Boundary terms in a cluster bound for the t–J model on the square tube at n = 3/4

Spin-½ electrons move on an infinite one-dimensional lattice with sites A, B, C and D in each cell, and the operators c are projected so that no site is doubly occupied. Each cell's bonds, with the far end's cell offset in brackets, are of two types:
  α (legs): A–A(1), B–B(1), C–C(1), D–D(1), with t = 1, J = 1
  β (rungs): A–B, A–D, B–C, C–D, with t = 2, J = 4
Each site has four bonds.

  H = Σ_bonds [−t T_ij + J(S_i·S_j − (1/4) n_i n_j)],

with T_ij = Σ_σ (c†_iσ c_jσ + h.c.), n_i = n_i↑ + n_i↓ and S_i the spin at i. There are n = 3/4 electrons per site, or 3 per cell, and e is the ground-state energy per site.

Take the cluster A0 B0 C0 D0 A1, with sites numbered 1 to 5 in that order. Sites are named by position, so B1 is site B of cell 1. Which equalities between the means of equivalent operators raise its lower bound on e most, once the weights of H's own terms are optimized?

Bounds are rounded outwards (lower ones down, upper ones up). Gaps and percentages come from the printed numbers.

Averaging a ground state over the lattice's symmetries keeps its energy and gives equivalent terms equal means. All sites are equivalent. So if a cluster operator h has the same total coefficient, for each type of term, as one cell of H − μ Σ n_i, then 4e − 3μ = ⟨h⟩, which is at least the lowest level λ of h over all sectors of particle number and Sᶻ. Each bound has its own best μ, and a cluster's means refer to a mixture of the lowest states of h with the right density. The cluster has the bonds α 15, β 12 14 23 34. Equal weights give
  h = −4 T_15 − 2(T_12 + T_14 + T_23 + T_34) + 4(S_1·S_2 + S_1·S_4 + S_1·S_5 + S_2·S_3 + S_3·S_4) − (n_1 n_2 + n_1 n_4 + n_1 n_5 + n_2 n_3 + n_3 n_4) − μ[0.8(n_1 + n_2 + n_3 + n_4 + n_5)],
and e ≥ −3.4211 at μ ≈ −2.88. The largest sector has 30 states. Some of the means that should agree are (uncertified)
  T_12 0.187, T_23 0.080;
  S_1·S_2 −0.332, S_2·S_3 −0.437;
  n_1 n_2 0.677, n_2 n_3 0.862;
  n_1 0.745, n_2 0.905, n_3 0.918, n_5 0.277.
The optimized weights, at μ = −1.46, round to
  h = −4 T_15 − 4.72(T_12 + T_14)/2 − 3.28(T_23 + T_34)/2 + 4 S_1·S_5 + 12.89(S_1·S_2 + S_1·S_4)/2 + 3.11(S_2·S_3 + S_3·S_4)/2 − n_1 n_5 − 4.62(n_1 n_2 + n_1 n_4)/2 + 0.62(n_2 n_3 + n_3 n_4)/2 + 4.39 n_1 + 2.84(n_2 + n_4)/2 − 0.52 n_3 − 0.87 n_5.
With 0, 1, 2, … electrons the lowest levels are about 0.00, −3.89, −7.48, −7.732, −7.733, −7.726. The proved minimum gives e ≥ [−7.7334 − 1.46 × 3]/4 ≥ −3.0284. A separate certificate, not shown, has less rounded coefficients, and its own minimum over all particle numbers gives −3.0274.

Upper bounds come from trial states. Uncorrelated sites, filled at random, have energy −45/64. A Fermi sea with one fixed spin direction on each site in a tripled cell (a net spin of 0.04 per site, densities that differ by up to 0.72 on equivalent sites) gives e ≤ −1.9246. Matrix-product states of bond dimension 16, 40 and 100 give e ≤ −2.7143, −2.7291 and −2.7331. A gap is the distance from a lower bound to −2.7331, relative to the energy −45/64 + 2.7331 ≈ 2.0300 gained over the uncorrelated sites.

If operators F and G are equivalent in the lattice, a multiple of F − G may be added to h, and the best one forces ⟨F⟩ = ⟨G⟩. Below, operators are averaged over the permutations generated by (2 4). We write S_ij = ½ c†_i σ c_j + h.c. (σ being the Pauli matrices). For the five types of operator whose means disagree most, among simple ones on up to three orbitals, imposing just the most violated relation gives
  T_24 − T_13, with mean 0.136: e ≥ −3.0181;
  n_3 T_24 − n_2 T_13, with mean 0.107: e ≥ −3.0208;
  S_1·S_23 − S_2·S_34, with mean 0.053: e ≥ −3.0224;
  S_2·S_13 − S_1·S_24, with mean 0.038: e ≥ −3.0227;
  S_1·S_3 − S_2·S_4, with mean 0.038: e ≥ −3.0245.
Each step below makes such trials and keeps the best, reoptimizing all coefficients. An arrow is a translation, and ~ another symmetry.
step | F | G | their sites | ⟨F⟩, ⟨G⟩ before | both after | lower bound | its rise as a share of the starting gap
1 | T_24 | T_13 | B0 D0 ~ A0 C0 | 0.310, 0.174 | 0.213 | −3.0181 | 3.2%
2 | S_3·S_24 | S_2·S_13 | C0 B0 D0 ~ B0 A0 C0 | −0.074, −0.105 | −0.085 | −3.0119 | 2.1%
3 | n_3 S_2·S_4 | n_1 S_2·S_4 | C0 B0 D0 ~ A0 B0 D0 | 0.106, 0.098 | 0.102 | −3.0088 | 1.1%
4 | n_3 S_1·S_2 | n_2 S_3·S_4 | C0 A0 B0 ~ B0 C0 D0 | −0.204, −0.211 | −0.209 | −3.0076 | 0.4%
5 | n_2 T_14 | n_1 T_23 | B0 A0 D0 ~ A0 B0 C0 | 0.198, 0.191 | 0.197 | −3.0067 | 0.3%
6 | S_3·S_12 | S_1·S_23 | C0 A0 B0 ~ A0 B0 C0 | −0.081, −0.086 | −0.084 | −3.0062 | 0.2%

Optimizing the weights of H's terms imposes 6 relations and gives −3.0274. Whole families add to that:
family | more relations | lower bound | share of that gap closed
+ n_k S_i·S_j | 5 | −3.0149 | 4.2%
+ S_k·S_ij | 5 | −3.0152 | 4.1%
+ n_k T_ij | 5 | −3.0159 | 3.9%
+ T_ij | 1 | −3.0181 | 3.2%
+ S_i·S_j | 1 | −3.0245 | 1.0%
+ the families on up to two orbitals together | 3 | −3.0154 | 4.1%
+ the families on up to three orbitals together | 20 | −3.0047 | 7.7%
The single families' largest mismatches at the optimized weights are n_2 S_1·S_3 0.105 against n_1 S_2·S_4 0.088; S_1·S_23 −0.067 against S_2·S_34 −0.120; n_1 T_24 0.184 against n_2 T_13 0.077; T_24 0.310 against T_13 0.174; S_1·S_3 0.083 against S_2·S_4 0.045.
The families n_i n_j and n_k n_i n_j, with three relations in all, gain next to nothing alone and have no row. The last row took 0.2 s from a warm start, and the six chosen relations reach 93% of its gain over their starting point.

The gap 0.2716 of the best bound splits among the terms of H by the difference of their uncertified means:
term | coefficient per site | mean in the bound | in the best trial state | part of the gap
T_ij on α bonds | −1 | 0.42992 | 0.15474 | 0.2752
S_i·S_j on α bonds | 1 | −0.17081 | −0.02405 | 0.1468
n_i n_j on α bonds | −0.25 | 0.50944 | 0.53599 | −0.0066
T_ij on β bonds | −2 | 0.31831 | 0.32428 | −0.0119
S_i·S_j on β bonds | 4 | −0.26947 | −0.29897 | −0.1180
n_i n_j on β bonds | −1 | 0.56205 | 0.57592 | −0.0139

Result: −3.0047 ≤ e ≤ −2.7331, a gap of 13%. The lower bound comes from adding the families on up to three orbitals together, by a separate certificate that is not shown. The best mean-field energy found, −1.9246, is too high by 0.8085 to 1.0801.